Lower bounds from spin-reflection positivity for an acyclic C₁₁H₁₃ radical in the Pariser–Parr–Pople model

The molecule is C₁₁H₁₃, with the SMILES [CH2]C(=C)C=CC=CC(=C)C=C. Its 11 carbons, numbered in that order, have one π orbital each, and the 10 bonds are 1–2–3, 4–5–6–7–8–9, 10–11, 2–4 and 8–10. The Hamiltonian is H = −t Σ hᵢⱼ + U Σ nᵢ↑nᵢ↓ + Σ Vᵢⱼ(nᵢ − 1)(nⱼ − 1), where hᵢⱼ = Σσ (c†ᵢσ cⱼσ + h.c.) hops along a bond. Here t = 2.4 eV and U = 11.13 eV. The geometry is idealized as flat, with bonds of 1.4 Å and 120° angles; 1–2–4–5, 2–4–5–6, 4–5–6–7, 5–6–7–8, 6–7–8–10 and 7–8–10–11 are trans. The last sum has each pair of atoms once. At r Å apart, Vᵢⱼ is the Mataga–Nishimoto form U/(1 + Ur/14.4) rounded to 0.01 eV, which at the shortest distances gives 5.35 eV at 1.40 Å, 3.87 eV at 2.425 Å and 3.52 eV at 2.80 Å.

E(M) is the lowest energy of this finite lattice model with 11 π electrons and Sᶻ = M, that is, with total spin at least M. We certify these energies and the spin gap.

Bounds are rounded outwards (lower ones down, upper ones up), unless marked ≈. Differences and percentages come from the printed numbers.

Atoms 1, 3, 4, 6, 8 and 11 form one sublattice, against five in the other, and we start from half the difference, M = 1/2. Exchange particles and holes for the down spins, with a sign on one sublattice. A state becomes a 462×462 matrix W, indexed by the occupations a of six up electrons and b of six down holes. H acts as L(W) = TW + WT + D∘W, where T is the spinless hopping, ∘ multiplies entries, and D(a, b) = ½Σᵢⱼ Vᵢⱼ(aᵢ − bᵢ)(aⱼ − bⱼ) with Vᵢᵢ = 11.13 eV. Moving one electron from atom 1 to 2 costs D = 11.13 − 5.35 = 5.78 eV. The matrix V has no eigenvalue below 4.71 eV, so the cross term −a·Vb is minus a Gram matrix.

Replacing a Hermitian W by |W| can't raise that term and changes no other, so some lowest state has W₀ ⪰ 0 (Lieb). If W ≻ 0 and L(W) ⪰ eW, then E(1/2) tr(W₀W) = tr(W₀L(W)) ≥ e tr(W₀W). This matrix form of Barta's bound needs only 462×462 factorizations for 213,444 amplitudes. The Hückel levels are ±4.868, ±4.435, ±3.171, ±1.837, ±0.895 and 0 eV. W = 1 has L(W) = 2T, so the lowest six give e ≈ 2×(−15.206) = −30.412 eV. The best determinant found gives −16.05865 eV and a converged Lanczos vector −18.15296 eV. Errors below are measured from the latter, as shares of the correlation energy between the two, 2.09431 eV.

The matrix exp(−βT) is a projected spin-density-wave state, and multiplying its entries by exp(−gD), a Jastrow factor, keeps it positive (β and g are in 1/eV). With tr W² = 1 and δ = 10⁻⁷ added to the diagonal, the largest e and the Rayleigh quotient bracket E(1/2) (a dash is below −100):

β | g = 0 | g = 0.02 | g = 0.05 | g = 0.07 | g = 0.1
0.15 | [−22.0, −13.1] | [−22.6, −12.3] | [−23.4, −11.0] | [−24.0, −10.1] | [−24.8, −8.9]
0.3 | [−61, −16.3] | [−25.1, −16.3] | [−20.2, −15.8] | [−20.8, −15.2] | [−21.7, −14.0]
0.4 | [–, −16.4] | [−55, −16.8] | [−19.8, −16.9] | [−19.7, −16.6] | [−20.6, −15.7]
0.7 | [–, −15.6] | [–, −16.5] | [−38, −17.46] | [−24.0, −17.68] | [−20.2, −17.46]
1.5 | [–, −14.6] | [–, −15.8] | [−65, −17.0] | [−48, −17.57] | [−36, −17.72]
3 | [–, −14.3] | [–, −15.5] | [−86, −16.9] | [−64, −17.43] | [−48, −17.66]

The best lower bound here, at β = 0.4 and g = 0.07, errs by 74%, and the best upper bound, at β = 1.5 and g = 0.1, by 21%. The latter state's own lower bound is worse than that of W = 1. Lanczos vectors grown from W = 1 needn't be positive, so δ is tuned for their lower bounds.

steps | least eigenvalue of W | δ | E(1/2) ≥ | error | E(1/2) ≤ | error
4 | −0.03 | 0.1 | −23.08 | 235% | −15.119 | 145%
8 | −0.008 | 0.1 | −20.72 | 123% | −17.614 | 26%
12 | −0.01 | 0.3 | −24.65 | 310% | −18.027 | 6.0%
16 | −0.004 | 0.1 | −25.86 | 368% | −18.131 | 1.0%
24 | −0.001 | 0.01 | −25.42 | 347% | −18.15230 | 0.032%
32 | −5×10⁻⁵ | 3×10⁻⁴ | −18.64 | 23% | −18.15295 | 0.00048%

After 113 Lanczos steps, W's eigenvalues begin 0.817, 0.306, 0.230, 0.203 and 0.184, and three of the 462 are below 10⁻⁷. With δ = 10⁻⁹ it proves −18.15298 ≤ E(1/2) ≤ −18.15296 eV, in 2.9 s. Other sectors go the same way.

M | size of W | free electrons | E(M) ≥ | E(M) ≤ | E(M) − E(M − 1)
1/2 | 462 | −30.412 | −18.1530 | −18.1529 | –
3/2 | 330 | −28.622 | −17.1060 | −17.1059 | [1.0469, 1.0471]
5/2 | 165 | −24.948 | −14.9871 | −14.9870 | [2.1188, 2.1190]
7/2 | 55 | −18.606 | −11.0575 | −11.0574 | [3.9295, 3.9297]
9/2 | 11 | −9.736 | −5.6338 | −5.6337 | [5.4236, 5.4238]
11/2 | 1 | 0.000 | 0.0000 | 0.0000 | [5.6337, 5.6338]

So the ground state is a doublet, and the lowest state of higher spin is 1.0469 to 1.0471 eV above it, against 1.790 eV for free electrons.